A sum of squares for a compass model in a field on an open chain of four sites

Each site has a spin ½ with Pauli matrices X, Y, Z, and a string is a product of these. Enclose the lowest eigenvalue E₀ of
  (a) H = −4X₁X₂ − 4Z₂Z₃ − 4X₃X₄ − Z₁ − Z₂ − Z₃ − Z₄
  (b) H = −X₁X₂ − 2Z₂Z₃ − X₃X₄ − Y₁ − Y₂ − Y₃ − Y₄
  (c) H = −3X₁X₂ + Z₂Z₃ − 3X₃X₄ − Y₁ − 2Y₂ − 2Y₃ − Y₄

Bounds are rounded outwards (lower ones down, upper ones up). Unless stated otherwise, percentages come from the rounded numbers as printed.

(a) Giving each term its own lowest eigenvalue, E₀ ≥ −16. The aim is to write the energy as a constant plus squares A†A, whose means cannot be negative. H is unchanged by the site permutation (1 4)(2 3). Average the ground state over the group that this generates, and write ≃ between operators that then have equal means. Then H ≃ −8X₁X₂ − 4Z₂Z₃ − 2Z₁ − 2Z₂. In A†A, two strings with real coefficients leave a cross term only if they commute, and a relative factor i reverses that. Take
  A₁ = 8 − 6X₃X₄ − 3Z₃ − 3Z₄ − 2iX₁Y₂Z₃
    A₁†A₁ = 122 − 96X₃X₄ − 48Z₃ − 48Z₄ + 24X₁Y₂Y₃X₄ + 18Z₃Z₄ ≃ 122 − 96X₁X₂ − 48Z₂ − 48Z₁ + 24X₁Y₂Y₃X₄ + 18Z₁Z₂
  A₂ = 2Z₂ − 2Z₃ − iX₁Y₂ + iY₃X₄
    A₂†A₂ = 10 − 8Z₂Z₃ − 4X₁X₂ − 4X₃X₄ − 2X₁Y₂Y₃X₄ ≃ 10 − 8Z₂Z₃ − 8X₁X₂ − 2X₁Y₂Y₃X₄
Let W = A₁†A₁ + 12A₂†A₂, and compare it with the energy term by term:
operator | coefficient in W | in 24H
X₁X₂ | −96 + 12·(−8) = −192 | −192
Z₂Z₃ | 12·(−8) = −96 | −96
Z₁ | −48 | −48
Z₂ | −48 | −48
X₁Y₂Y₃X₄ | 24 + 12·(−2) = 0 | 0
Z₁Z₂ | 18 | 0
1 | 122 + 12·10 = 242 | 0
So 24H ≃ W − 242 − 18Z₁Z₂. As ⟨W⟩ ≥ 0 and no string's mean exceeds 1 in size, E₀ ≥ (−242 − 18)/24 = −65/6 ≥ −10.8334.

For an upper bound, take these blocks side by side (unnormalized, with Z = 1 on ↑):
  3|↑↑⟩ + |↓↓⟩ on sites 1 and 2, with ⟨Z₁⟩ = ⟨Z₂⟩ = 4/5, ⟨X₁X₂⟩ = 3/5
  3|↑↑⟩ + |↓↓⟩ on sites 3 and 4, with ⟨Z₃⟩ = ⟨Z₄⟩ = 4/5, ⟨X₃X₄⟩ = 3/5
A term's mean is the product of its parts' means in the blocks. This gives ⟨H⟩ = −4·(3/5) − 4·(4/5)·(4/5) − 4·(3/5) − 4/5 − 4/5 − 4/5 − 4/5 = −10.56.

Hence −10.8334 ≤ E₀ ≤ −10.56, a gap of 2.6% of the trial energy's depth below the spectrum's mean (at 0). Numerically (uncertified) E₀ ≈ −10.7253, so the upper bound has 60% of the slack. Of the unrounded lower bound's slack in the ground state, in shares rounded to add up, the squares in turn hold 92%, 8%, and the leftover terms 0%.

(b) Term by term, E₀ ≥ −8. Average as before. Then H ≃ −2X₁X₂ − 2Z₂Z₃ − 2Y₁ − 2Y₂. Take
  A₁ = 4 − 10X₃X₄ + 2iX₂Z₃ + 10iX₃Z₄ − iX₁Y₂Z₃
    A₁†A₁ = 221 − 80X₃X₄ − 40X₂Y₃X₄ − 200Y₄ + 20X₁Y₂Y₃X₄ ≃ 221 − 80X₁X₂ − 40X₁Y₂X₃ − 200Y₁ + 20X₁Y₂Y₃X₄
  A₂ = 4Z₂ − 6Z₃ − 4iX₃ − iX₁Y₂ + 2iY₃X₄
    A₂†A₂ = 73 − 48Z₂Z₃ − 8X₁X₂ − 48Y₃ − 24X₃X₄ + 8X₁Y₂X₃ − 4X₁Y₂Y₃X₄ ≃ 73 − 48Z₂Z₃ − 32X₁X₂ − 48Y₂ + 8X₁Y₂X₃ − 4X₁Y₂Y₃X₄
Let W = A₁†A₁ + 5A₂†A₂:
operator | in W | in 120H
X₁X₂ | −80 + 5·(−32) = −240 | −240
Z₂Z₃ | 5·(−48) = −240 | −240
Y₁ | −200 | −240
Y₂ | 5·(−48) = −240 | −240
X₁Y₂X₃ | −40 + 5·8 = 0 | 0
X₁Y₂Y₃X₄ | 20 + 5·(−4) = 0 | 0
1 | 221 + 5·73 = 586 | 0
So 120H ≃ W − 586 − 40Y₁. Thus E₀ ≥ (−586 − 40)/120 = −313/60 ≥ −5.2167.

For an upper bound, start from the state with Y₁ = Y₂ = Y₃ = Y₄ = 1. With c = cos θ and s = sin θ, U = exp(iθG/2) has U†PU = cP + i·sPG if P anticommutes with G. Apply U in turn for
  G = X₂Z₃, c₁ = 21/29, s₁ = −20/29
  G = X₃Z₄, c₂ = 24/25, s₂ = 7/25
  G = Z₁X₂, c₃ = 24/25, s₃ = 7/25
Only products of the fixed strings have nonzero means in the starting state, so ⟨X₁X₂⟩ = s₃ = 7/25, ⟨Z₂Z₃⟩ = −s₁c₂c₃ = 2304/3625, ⟨X₃X₄⟩ = s₂ = 7/25, ⟨Y₁⟩ = c₃ = 24/25, ⟨Y₂⟩ = c₁c₃ = 504/725, ⟨Y₃⟩ = c₁c₂ = 504/725, ⟨Y₄⟩ = c₂ = 24/25. This gives ⟨H⟩ = −7/25 − 2·(2304/3625) − 7/25 − 24/25 − 504/725 − 504/725 − 24/25 ≤ −5.1415.

Hence −5.2167 ≤ E₀ ≤ −5.1415, a gap of 1.5% of the trial energy's depth below the spectrum's mean (at 0). Numerically E₀ ≈ −5.1775, so the lower bound has 52% of the slack. The squares hold 34%, 6%, and the leftover terms 60%.

(c) Term by term, E₀ ≥ −13. Average as before. Then H ≃ −6X₁X₂ + Z₂Z₃ − 2Y₁ − 4Y₂. Take
  A₁ = 9 + Z₂Z₃ − 6X₃X₄ − 4Y₃ − 2Y₄
    A₁² = 138 + 18Z₂Z₃ − 108X₃X₄ − 72Y₃ − 36Y₄ − 4Z₂Z₃Y₄ + 16Y₃Y₄ ≃ 138 + 18Z₂Z₃ − 108X₁X₂ − 72Y₂ − 36Y₁ − 4Y₁Z₂Z₃ + 16Y₁Y₂
  A₂ = Z₂Z₃ + 4Y₁ − 4Y₂
    A₂² = 33 + 8Y₁Z₂Z₃ − 32Y₁Y₂
Let W = 2A₁² + A₂²:
operator | in W | in 36H
X₁X₂ | 2·(−108) = −216 | −216
Z₂Z₃ | 2·18 = 36 | 36
Y₁ | 2·(−36) = −72 | −72
Y₂ | 2·(−72) = −144 | −144
Y₁Z₂Z₃ | 2·(−4) + 8 = 0 | 0
Y₁Y₂ | 2·16 − 32 = 0 | 0
1 | 2·138 + 33 = 309 | 0
So 36H ≃ W − 309. As ⟨W⟩ ≥ 0, E₀ ≥ −103/12 ≥ −8.5834.

For an upper bound, take these blocks side by side:
  −2i|↑↑⟩ + 5|↑↓⟩ + 5|↓↑⟩ + 2i|↓↓⟩ on sites 1 and 2, with ⟨Y₁⟩ = ⟨Y₂⟩ = 20/29, ⟨Z₂⟩ = 0, ⟨X₁X₂⟩ = 21/29
  −2i|↑↑⟩ + 5|↑↓⟩ + 5|↓↑⟩ + 2i|↓↓⟩ on sites 3 and 4, with ⟨Y₃⟩ = ⟨Y₄⟩ = 20/29, ⟨Z₃⟩ = 0, ⟨X₃X₄⟩ = 21/29
This gives ⟨H⟩ = −3·(21/29) − 3·(21/29) − 20/29 − 2·(20/29) − 2·(20/29) − 20/29 = −246/29 ≤ −8.4827.

Hence −8.5834 ≤ E₀ ≤ −8.4827, a gap of 1.2% of the trial energy's depth below the spectrum's mean (at 0). Numerically E₀ ≈ −8.5586, so the upper bound has 75% of the slack. The squares hold 56%, 44%.